Anharmonic zero-point energy of singlet HPbBr

In dimensionless normal coordinates q ∈ ℝ³, without rotational and Coriolis terms, model singlet HPbBr by H = Σωᵢ(pᵢ² + qᵢ²)/2 + V₃ + V₄ + 0.6Σqᵢ⁶, with pᵢ = −i∂ᵢ. In cm⁻¹, ω₁ = 1580 (Pb–H stretch), ω₂ = 507 (bend) and ω₃ = 202 (Pb–Br stretch), and

V₃ = −152q₁³ − 25q₁²q₂ + 143q₁q₂² − 12q₂³ − 11q₂²q₃ − 6.7q₃³,
V₄ = 19q₁⁴ − 65q₁²q₂² + 7.9q₂⁴ + 0.98q₂²q₃² + 0.38q₃⁴.

These are the leading terms, rounded, of a fit to B3LYP/def2-TZVPP gradients, and the sextic wall is added by hand. Bound the lowest eigenvalue E. All claims are about this model, not about experiment.

Bounds, including any figure marked "at least", are rounded outwards (lower ones down, upper ones up), and the threshold for t is rounded up. Widths and percentages come from the printed numbers.

The wall is needed. Without it, the potential along q = t(1, 1, 0) is 1043.5t² − 46t³ − 38.1t⁴, negative beyond t = 4.67, so a wave packet moved out there has arbitrarily low energy.

The harmonic ground state has energy 1144.5, plus ¾(19 + 7.9 + 0.38) + ¼(−65 + 0.98) = 4.455 from V₄ and 3.375 from the wall. So E ≤ 1152.33. At second order, V₃'s mean slopes lower this by 156.5²/3160 + 30.5²/1014 + 15.55²/404 = 9.27, and its three-quantum states by 5.82 (3.66 from q₁³). The result, 1137.24, is no bound.

For polynomials Wᵢ(q), ‖(∂ᵢ + Wᵢ)ψ‖² ≥ 0 says that pᵢ² ≥ ∂ᵢWᵢ − Wᵢ². So E ≥ L if the potential plus Σωᵢ(∂ᵢWᵢ − Wᵢ²)/2 − L is a sum of squares. A semidefinite program finds W and a Gram matrix of size 20, which are then made exact and checked. The slack is the distance from L to the best upper bound, 1137.73, relative to the 14.6 by which the harmonic state lies above that.

terms in Wᵢ | coefficients | L | slack | time
linear | 12 | 763.5 | 2560% | 100 ms
linear, and qᵢ², qᵢ³ | 18 | 1012.4 | 858% | 100 ms
any quadratic (without qᵢ³) | 30 | 948.2 | 1300% | 100 ms
cubic in qᵢ and one other mode | 48 | 1135.3 | 17% | 100 ms
any cubic | 60 | 1135.4 | 16% | 200 ms

Ritz's method gives E ≤ 1143.23 with up to 2 quanta (10 states), 1137.80 with up to 4 quanta (35 states), 1137.74 with up to 6 quanta (84 states) and 1137.73 with up to 14 quanta (680 states).

The last certificate's largest terms are

W₁ ≈ 0.996q₁ − 0.094q₁² − 0.075 + 0.048q₂² − 0.023q₁q₂²
W₂ ≈ 0.994q₂ + 0.128q₁q₂ − 0.053q₁²q₂ − 0.044 − 0.022q₂²
W₃ ≈ 1.008q₃ − 0.054 − 0.032q₃² + 0.01q₃³ − 0.01q₂²

To first order, −152q₁³ calls for 3·(−152)/4740 = −0.096 as the coefficient of q₁² in W₁; the optimum has −0.094. The dual program is a relaxation: it minimizes the energy over moments of q that obey just these inequalities. The next table gives the fall in L when one Wᵢ alone is kept linear, and uncertified moments for linear W / cubic W / the best Ritz state.

mode | loss | ⟨q⟩ | ⟨q²⟩ | ⟨q⁴⟩
1 (1580) | 200 | −0.015 / 0.099 / 0.096 | 0.754 / 0.528 / 0.523 | 12.19 / 0.79 / 0.84
2 (507) | 7.7 | 0.151 / 0.062 / 0.062 | 0.952 / 0.509 / 0.507 | 18.07 / 0.80 / 0.76
3 (202) | 2.9 | 0.068 / 0.073 / 0.070 | 0.532 / 0.496 / 0.491 | 0.97 / 0.74 / 0.71

Of the first row's slack, the second row (one-mode terms) removes 67%, and the fourth (those and pairs of modes) 99.35%. For this model of singlet HPbBr, 1135.4 ≤ E ≤ 1137.73, a width of 0.20% of E. The harmonic value 1144.5 is too high by at least 6.7, and the second-order one is not excluded. With the wall raised from 0.6, the same methods give [1139.9, 1144.4] (width 4.5) at 1.8 and [1153, 1164] (width 11) at 6.

Gaps and ratios use the printed bounds unless stated. Intermediate decimals and uncertified values are each rounded from full precision. The final lower bound is the row 'any cubic', and needs its whole certificate, not just the terms printed.